³⁷Ar in the d5/2–s1/2–d3/2 shell model with a Gaussian force, spin 7/2

³⁷Ar is modelled as ten protons and eleven neutrons outside an inert ¹⁶O core, in the finite basis of the orbits 0d5/2, 1s1/2 and 0d3/2 at ε = 0, 0.9 and 5.1 MeV. They interact only through the force v exp(−r₁₂²/(0.8 b)²), for oscillator orbitals of length b, with v = −40, −40, 0 and 0 MeV in triplet-even, singlet-even, triplet-odd and singlet-odd states. Bound E, the lowest of the 24 levels with spin I = 7/2.

Bounds are rounded outwards (lower ones down, upper ones up). Gaps come from the printed numbers.

Diagonal elements of the interaction V, in MeV:
d5/2–d5/2, J = 0…5: −2.34, −1.33, −0.71, −0.96, −0.37, −1.87
d5/2–s1/2, J = 2, 3: −0.69, −1.74 (T = 0) and −1.04, 0 (T = 1)
d5/2–d3/2, J = 1…4: −2.91, −1.48, −0.83, −1.87 (T = 0) and 0, −0.36, 0, −1.49 (T = 1)
s1/2–s1/2, J = 0, 1: −2.06, −2.06
s1/2–d3/2, J = 1, 2: −1.74, −1.04 (T = 0) and 0, −0.69 (T = 1)
d3/2–d3/2, J = 0…3: −1.56, −1.14, −0.41, −1.56
Between J = 0 pairs in d5/2, s1/2, d3/2, V ≈ [−2.34, −0.76, −1.91; −0.76, −2.06, −0.62; −1.91, −0.62, −1.56].

Average over all determinants of protons (d5/2)⁶ (s1/2)² (d3/2)², neutrons (d5/2)⁶ (s1/2)² (d3/2)³. Pair counts times means of the unrounded V, isospin 0 then 1, are 21·(−1.48595) + 45·(−0.61648) for d5/2–d5/2, 12·(−1.30181) + 36·(−0.43394) for d5/2–s1/2, 15·(−1.61335) + 45·(−0.63399) for d5/2–d3/2, 3·(−2.05803) + 3·(−2.05803) for s1/2–s1/2, 5·(−1.30181) + 15·(−0.43394) for s1/2–d3/2 and 3.75·(−1.43499) + 6.25·(−0.60480) for d3/2–d3/2. With Σε = 29.1, this centroid, taken without regard to spin, is −148.35.

H is the sum over 210 pairs of V + (ε₁ + ε₂)/20, whose lowest eigenvalues, with their (J, T), are at least −4.144 (0, 1), −4.136 (1, 0), −2.511 (3, 0) and −2.417 (2, 1). So E ≥ 210·(−4.144) ≥ −870.24. By Sasaki's bound one pair state holds at most (21 − 1)/2 = 10 pairs, so filling the multiplets gives E ≥ 30·(−4.144) + 30·(−4.136) + 70·(−2.511) + 80·(−2.417) ≥ −617.53.

Minimizing ⟨H⟩ over two-body density matrices that obey necessary conditions gives a lower bound. Coupled to good angular momentum, the matrix has 63 entries, with ⟨I²⟩ = 63/4 (which fixes the spin only on average) and ⟨T²⟩ ≥ 3/4. D, Q and G require ⟨O†O⟩ ≥ 0 for O = aa, a†a† and a†a, and T1 and T2 require ⟨O†O + OO†⟩ ≥ 0 for a†a†a† and a†a†a, in blocks labelled by the rank and isospin of O. Where a row's optimum clearly violates a block not yet imposed, one is named.
conditions | blocks, largest size | E ≥ | gap | violated eigenvalue | time
D | 10, 5 | −643.85 | 11460% | G(1, 0): −31 | 50 ms
DQ | 20, 5 | −149.84 | 25% | G(1, 0): −0.024 | 0.1 s
DG | 22, 8 | −153.81 | 117% | Q(1, 0): −0.14 | 0.1 s
DQG | 32, 8 | −149.51 | 17% | T2(1/2, 3/2): −0.082 | 0.1 s
+T1 | 45, 22 | −149.51 | 17% | T2(1/2, 3/2): −0.082 | 0.2 s
+T2 | 60, 66 | −149.16 | 9.0% | – | 1 s
From above, diagonalization (47 states, 50 ms) gives −148.77. So −149.16 ≤ E ≤ −148.77 MeV, with the lower bound from the +T2 row, whose own certificate isn't printed. Gaps to that upper bound are shares of 4.32 MeV, the depth of V's lowest eigenvalue.

In the trial state, the DQG certificate's squares make up its gap of 0.74 MeV (Q 72%, G 28%). Of its 12 G blocks, this matters most. Listed, from unrounded values, are the lowest eigenvalue at the DQ optimum, the MeV lost if the block is dropped, its squares' value in the trial state, and the main transitions in its leading square.
block | eigenvalue | loss | value | transitions
(1, 0) | −0.02 | 0.29 | 0.20 | 46% s1/2→s1/2, 46% d3/2→d5/2, 5% d5/2→d5/2

The orbits' occupations (uncertified), and the number of pairs in the fullest J = 0 isotriplet:
optimum | d5/2 | s1/2 | d3/2 | pairs
DQ | 11.61 | 3.95 | 5.44 | 3.10
DQG | 11.55 | 3.97 | 5.48 | 3.05
+T1 | 11.55 | 3.97 | 5.48 | 3.05
+T2 | 11.57 | 3.96 | 5.47 | 2.97
diagonalization | 11.94 | 3.95 | 5.10 | 2.97

The lowest level of each of these spins, with the same H, has these two lower bounds and upper bound:
I | DQG | +T2 | E ≤
1/2 | −151.28 | −151.15 | −148.83
3/2 | −151.29 | −151.07 | −150.63
5/2 | −150.84 | −150.40 | −148.62
7/2 | −149.51 | −149.16 | −148.77
9/2 | −147.68 | −147.48 | −144.24
11/2 | −145.39 | −145.39 | −145.38
13/2 | −140.53 | −140.52 | −140.51
These figures can't order I = 1/2 against I = 3/2. Above the I = 3/2 level, I = 7/2 lies at 1.47 to 2.30, I = 5/2 lies at 0.23 to 2.45 and I = 11/2 lies at 5.24 to 5.69 MeV, and I = 9/2 and 13/2 lie above it too.